Grand potential of free fermions on the stacked kagome lattice at T = 1/4

The infinite stacked kagome lattice has sites A, B and C in each cell (r₁,r₂,r₃). The bonds are A–A(0,0,1), A–B, A–B(−1,0,0), A–C, A–C(0,−1,0), B–B(0,0,1), B–C, B–C(1,−1,0), C–C(0,0,1) and their translates, where a bare letter means cell 0. Spinless fermions hop with the one-particle matrix h, whose elements are −1 on every bond, with site energies 2 on A and 0 on B, C measured from the chemical potential. With Boltzmann's constant 1, bound W = 1/3 − T ln 2 − Ω, where Ω is the grand potential per site.

Bounds are rounded outwards (lower ones down, upper ones up), and the gaps between them come from the printed numbers.

Over h's eigenvalues ε, Ω = ⟨ε⟩/2 − T⟨ln 2cosh(ε/2T)⟩. So W is the mean of g(x) = (1/4) ln cosh(2√x) over the spectrum of x = h². As a sum of T ln(1 + x/ν²) over Matsubara frequencies ν, g has derivatives of alternating sign. The absolute entries of h map the site weights (3, 2, 2) to (20, 14, 14), at most 7 times as much, so x ≤ 49.

Summing the squares in a row of hᵏ gives the diagonal of h²ᵏ.
At A, h²: 2² + 6×1² = 10; h⁴: 10² + 2×4² + 8×2² + 14×1² = 178; h⁶: 32² + 2×27² + 4×15² + 2×6² + 32×3² + 6×2² + 14×1² = 3780; h⁸: 178² + 2×104² + 2×52² + 8×48² + 4×27² + 4×25² + 4×22² + 14×8² + 24×6² + 32×4² + 8×2² + 22×1² = 86834.
At B and C, h²: 6×1² = 6; h⁴: 6² + 8×2² + 14×1² = 82; h⁶: 4×15² + 2×11² + 32×3² + 4×2² + 14×1² = 1460; h⁸: 82² + 4×48² + 4×32² + 2×28² + 2×25² + 2×24² + 4×23² + 2×22² + 2×19² + 8×8² + 24×6² + 32×4² + 2×3² + 10×2² + 20×1² = 29778.

For k = 0, 1, …, the moments mₖ = ⟨xᵏ⟩ begin 1, 22/3, 114, 6700/3, 146390/3, 3405212/3, 27483884, 2052427784/3. The means of (49 − x)xᵏ begin 125/3, 736/3, 10058/3, 181910/3, 1255966, 84403736/3.

A Gauss, Radau or Lobatto rule replaces the spectrum by a few weighted nodes with the same moments up to order K, fixing none, one or both ends of x's range as nodes. The others are the roots of a polynomial that is orthogonal under the weight which vanishes at those ends. The rule integrates a Hermite interpolant of g, whose remainder has one sign, so rules with a node at 0 give lower bounds and the others upper bounds.
K = 1: Lobatto gives (125/147) g(0) + (22/147) g(49), so W ≥ 0.497.
   Gauss gives g(22/3), so W ≤ 1.181.
K = 2: Radau gives (271/513) g(0) + (242/513) g(171/11), so W ≥ 0.848.
   Radau gives 0.9665 g(736/125) + 0.03353 g(49) ≈ 1.005 + 0.112, so W ≤ 1.117.
K = 3: Lobatto gives 0.4840 g(0) + 0.50807 g(5029/368) + 0.0079615 g(49) ≈ 0 + 0.851 + 0.026, so W ≥ 0.877.
   Gauss, from the roots of 271x² − 6288x + 15218, gives 0.7410 g(2.745) + 0.2590 g(20.46) ≈ 0.486 + 0.541, so W ≤ 1.027.
K = 4: Radau, from the roots of 1087x² − 33185x + 184835, gives 0.35381 g(0) + 0.48254 g(7.330) + 0.163646 g(23.1994) ≈ 0 + 0.5696 + 0.3657, so W ≥ 0.935.
   Radau, from the roots of 51111x² − 1095433x + 2337314, gives 0.7068 g(2.403) + 0.2914 g(19.03) + 0.001832 g(49) ≈ 0.426 + 0.585 + 0.006, so W ≤ 1.017.
K = 5: Lobatto, from the roots of x² − 28.834x + 146.88, gives 0.3333 g(0) + 0.4800 g(6.609) + 0.1863 g(22.23) + 0.0004201 g(49) ≈ 0 + 0.534 + 0.407 + 0.001, so W ≥ 0.942.
   Gauss, from the roots of 1373323x³ − 52136366x² + 470428943x − 573354558, gives 0.5685 g(1.440) + 0.3192 g(11.66) + 0.11228 g(24.860) ≈ 0.244 + 0.490 + 0.260, so W ≤ 0.994.

Gaps are relative to the last row's midpoint, W ≈ 0.974, and some odd K are skipped.
K | W ≥ | W ≤ | gap/W
6 | 0.959 | 0.992 | 3.4%
7 | 0.961 | 0.984 | 2.4%
8 | 0.967 | 0.982 | 1.5%
10 | 0.9712 | 0.9778 | 0.68%
12 | 0.9726 | 0.9759 | 0.34%
14 | 0.9733 | 0.9749 | 0.16%
These rules and 14 exact moments took 0.4 s. The high-temperature series begins 11/3 − 38 + 21440/27 − 3981808/189 ≈ −20308, with growing terms. At K = 8, knowing only x ≤ 98 gives W ≤ 0.983, and having no ceiling W ≤ 0.984, which multiply the gap by 1.1 and 1.1.

The derivatives of ½√x tanh(√x/2T) and of √x alternate too. At K = 14, the first gives the energy −0.7924 ≤ ⟨H − μN⟩ ≤ −0.7855 per site, hence for the entropy s = (⟨H − μN⟩ − Ω)/T, 0.083 ≤ s ≤ 0.118. The second gives −0.808 ≤ Ω ≤ −0.789 at T = 0.